Is there a gap in a qutrit chain with the moves 01 ↔ 20 and 11 ↔ 21?

Each site of an infinite chain has the states |0⟩, |1⟩, |2⟩, and H = Σhᵢ, where hᵢ acts on 2 consecutive sites as P₁ + P₂ + (1/2)P₃, with orthogonal projectors on
P₁: |01⟩ − |20⟩
P₂: |11⟩ − 3|21⟩
P₃: |12⟩
Bound Δ, the infimum of the positive spectrum over all finite defects and domain walls between zero-energy states.

All bounds are rounded outwards (lower ones down, upper ones up). The percentage width comes from the printed bounds.

The moves conserve the count N(1) + N(2). Up to period 3, the repeating patterns on which no term acts are 0 and 2.

Upper bounds. H maps a finite defect in such patterns only to other shapes and positions of it, and any positive level among these is at least Δ. A search of hundreds of defects for low levels gave these examples:
- …000 1 222… and …000 20 222… form a closed class, which stays in place. On it 2H = [[2,−1], [−1,1]]. Here the lowest level is (3 − √5)/4 ≤ 0.1910.
- …000 12 000…, …000 202 000…, …000 101 000… and …000 2001 000… form a closed class, which stays in place. On it 2H = [[3,−1,−1,0], [−1,2,0,−1], [−1,0,2,−1], [0,−1,−1,2]]. Here the lowest level is at most 0.09320, a root of 4x³ − 14x² + 12x − 1.
- …000 111 000… belongs to a closed class of 8 shapes, which stays in place. Here the lowest level is at most 0.00888564.

On 3 sites, h₁+h₂ splits the strings on which it acts into connected classes:
001 020 (and 2 more with this spectrum): [[1,−1], [−1,1]]/2, eigenvalues 0, 1
011 021 201 220: [[6,−3,−5,0], [−3,9,0,0], [−5,0,10,−5], [0,0,−5,5]]/10, characteristic polynomial x(x − 1)(10x² − 20x + 7), eigenvalues 0, (10 − √30)/10, 1, (10 + √30)/10
012 202 (and 1 more with this spectrum): [[2,−1], [−1,1]]/2, characteristic polynomial 4x² − 6x + 1, eigenvalues (3 − √5)/4, (3 + √5)/4
111 121 211 221: [[2,−3,−3,0], [−3,14,0,0], [−3,0,10,−3], [0,0,−3,9]]/10, characteristic polynomial 2000x⁴ − 7000x³ + 7900x² − 2900x + 81, eigenvalues 0.0304, 0.698, 1.28, 1.49
112 212: [[6,−3], [−3,14]]/10, eigenvalues 1/2, 3/2
122: 1/2

Lower bounds. Let εₘ be the least nonzero level of m consecutive terms with open ends. Terms more than 1 apart commute, so their products are ≥ 0, and ‖h‖ ≤ 1. Squaring the block and adding its translates, as Knabe did, then gives Δ ≥ (mεₘ − 1)/(m − 1), which no length below makes positive. More flexibly, a semidefinite program makes Σᵢⱼhᵢhⱼ/(m − |i − j|) − γΣhᵢ/m + Y⊗1 − 1⊗Y ≥ 0 on the block, where Y acts on the excited states of m − 1 terms, within each class of strings that they connect. Over all translates Y cancels and only distant products are missing, so H² ≥ γH and Δ ≥ γ.
m | largest matrix | εₘ ≥ | in the class of | unknowns in Y | γ | seconds
2 | 4 | 0.0303 | 111 | 3 | fails (≈ −0.29) | 0.01
3 | 8 | 0.00888 | 0111 | 29 | fails (≈ −0.062) | 0.03
4 | 16 | 0.00888 | 00111 | 167 | fails (≈ −0.011) | 0.07
5 | 32 | 0.00888 | 000111 | 841 | 0.00888562 | 0.6
6 | 64 | 0.00888 | 0000111 | – | not run | 0.1
7 | 128 | 0.00888 | 00000111 | – | not run | 0.3
8 | 256 | 0.00888 | 000000111 | – | not run | 1

What mattered at m = 5. Each version of that inequality is limited by a worst block state (uncertified), whose products at distance 0, 1, … add up to about the best γ, in units of its energy. With Y = 0 it has 4, 17, 31, 36, 12% of its energy on successive terms, whereas Y forces equal shares.
version | % of its energy in the leading parts of h | products by distance | γ
Y = 0 | P₁: 54, P₃: 31, P₂: 15 | 0.843, −1.030, 0.028, 0.009, 0.002 | none
no products beyond distance 1 | P₃: 64, P₂: 23, P₁: 13 | 0.680, −0.806 | none
full | P₃: 69, P₂: 21, P₁: 10 | 0.6538, −0.7158, 0.0709, ≈0, ≈0 | 0.00888562

So 0.00888562 ≤ Δ ≤ 0.00888564, a width of under 0.001% of the upper bound.